Quenched free energy of a disordered helix–coil chain

In this Zimm–Bragg model each unit of an infinite polymer is coil or helix. A step adds a unit, with weight u if coil or v if helix, times x unless it is the first unit of a helix. Steps are independently of type A with v = 2, B with v = 6 or C with v = 3, equally likely, and x = 3 and u = 1 throughout. Bound γ = lim ⟨ln Z⟩/N = −βf per step.

Bounds are rounded outwards (lower ones down, upper ones up), and the gaps between them come from the printed numbers.

The state is the last unit, coil or helix. From the old state (row) to the new (column), the transfer matrices are A = [3 2; 3 6], B = [3 6; 3 18] and C = [3 3; 3 9].

By Jensen, averaging Z itself bounds γ from above: (1/3)A + (1/3)B + (1/3)C = [9 11; 9 33]/3 has the characteristic polynomial λ² − 14λ + 22 and top eigenvalue 7 + 3√3 ≈ 12.1962, so γ ≤ 2.5012. Multiplying each type's matrix by some c > 0 only adds ⟨ln c⟩ to γ, but can improve this annealed bound (Morita). Annealing shifts the types' frequencies to 0.199, 0.521 and 0.280, and c = (8, 3, 6) counters that. It gives [51 52; 51 156]/3, with eigenvalue (207 + √21633)/6 ≈ 59.0136, and subtracting (1/3) ln 8 + (1/3) ln 3 + (1/3) ln 6 leaves γ ≤ 2.4212. Such weights on runs of 2 and 3 steps give 2.4206705 and 2.4206703. From below, ln Z is convex in the entries' logarithms, so each entry may be replaced by its geometric mean: [3 3.3019; 3 9.9058] has eigenvalue 11.1250, and γ ≥ 2.4091.

End the product of matrices with the column e = (1, 2), which doesn't change γ. A step M after the k steps W multiplies Z by a weighted mean of the ratios of WMe's components to We's, whatever came earlier. So the mean logarithms of the least and greatest ratio bound γ.
k = 0: Ae = (7, 15): 7 to 15/2; Be = (15, 39): 15 to 39/2; Ce = (9, 21): 9 to 21/2. So (1/3) ln 7 + (1/3) ln 15 + (1/3) ln 9 ≤ γ ≤ (1/3) ln(15/2) + (1/3) ln(39/2) + (1/3) ln(21/2), or 2.283 ≤ γ ≤ 2.446.
k = 1: AAe = (51, 111): 51/7 to 37/5; ABe = (123, 279): 123/7 to 93/5; ACe = (69, 153): 69/7 to 51/5; BAe = (111, 291): 37/5 to 97/13; BBe = (279, 747): 93/5 to 249/13; BCe = (153, 405): 51/5 to 135/13; CAe = (66, 156): 22/3 to 52/7; CBe = (162, 396): 18 to 132/7; CCe = (90, 216): 10 to 72/7. So 2.396 ≤ γ ≤ 2.425.
k = 2: AAAe = (375, 819): 125/17 to 273/37; AABe = (927, 2043): 309/17 to 681/37; AACe = (513, 1125): 171/17 to 375/37; ABAe = (915, 2079): 305/41 to 231/31; ABBe = (2331, 5319): 777/41 to 591/31; ABCe = (1269, 2889): 423/41 to 321/31; ACAe = (510, 1134): 170/23 to 126/17; ACBe = (1278, 2862): 426/23 to 318/17; ACCe = (702, 1566): 234/23 to 174/17; BAAe = (819, 2151): 273/37 to 717/97; BABe = (2043, 5391): 681/37 to 1797/97; BACe = (1125, 2961): 375/37 to 987/97; BBAe = (2079, 5571): 231/31 to 619/83; BBBe = (5319, 14283): 591/31 to 1587/83; BBCe = (2889, 7749): 321/31 to 861/83; BCAe = (1134, 3006): 126/17 to 334/45; BCBe = (2862, 7614): 318/17 to 94/5; BCCe = (1566, 4158): 174/17 to 154/15; CAAe = (486, 1152): 81/11 to 96/13; CABe = (1206, 2880): 201/11 to 240/13; CACe = (666, 1584): 111/11 to 132/13; CBAe = (1206, 2952): 67/9 to 82/11; CBBe = (3078, 7560): 19 to 210/11; CBCe = (1674, 4104): 31/3 to 114/11; CCAe = (666, 1602): 37/5 to 89/12; CCBe = (1674, 4050): 93/5 to 75/4; CCCe = (918, 2214): 51/5 to 41/4. So 2.4167 ≤ γ ≤ 2.4214.

Gaps are relative to the plain annealed bound's excess over the last row's midpoint, 0.0805.
k | sequences | γ ≥ | γ ≤ | gap | time
2 | 27 | 2.4167 | 2.4214 | 5.8% | <0.01 s
3 | 81 | 2.42001 | 2.42079 | 0.97% | <0.01 s
4 | 243 | 2.42056 | 2.42069 | 0.16% | <0.01 s
5 | 729 | 2.420652 | 2.420674 | 0.027% | <0.01 s
6 | 2,187 | 2.4206673 | 2.4206708 | 0.0043% | 0.01 s
7 | 6,561 | 2.42066973 | 2.42067030 | 0.00071% | 0.04 s

The periodic chain ABC = [207 531; 459 1215] grows at 2.4187 per step, below γ. Long pure stretches, with eigenvalues (9 + √33)/2, (21 + 3√33)/2 and 6 + 3√2, give 2.4250, above γ.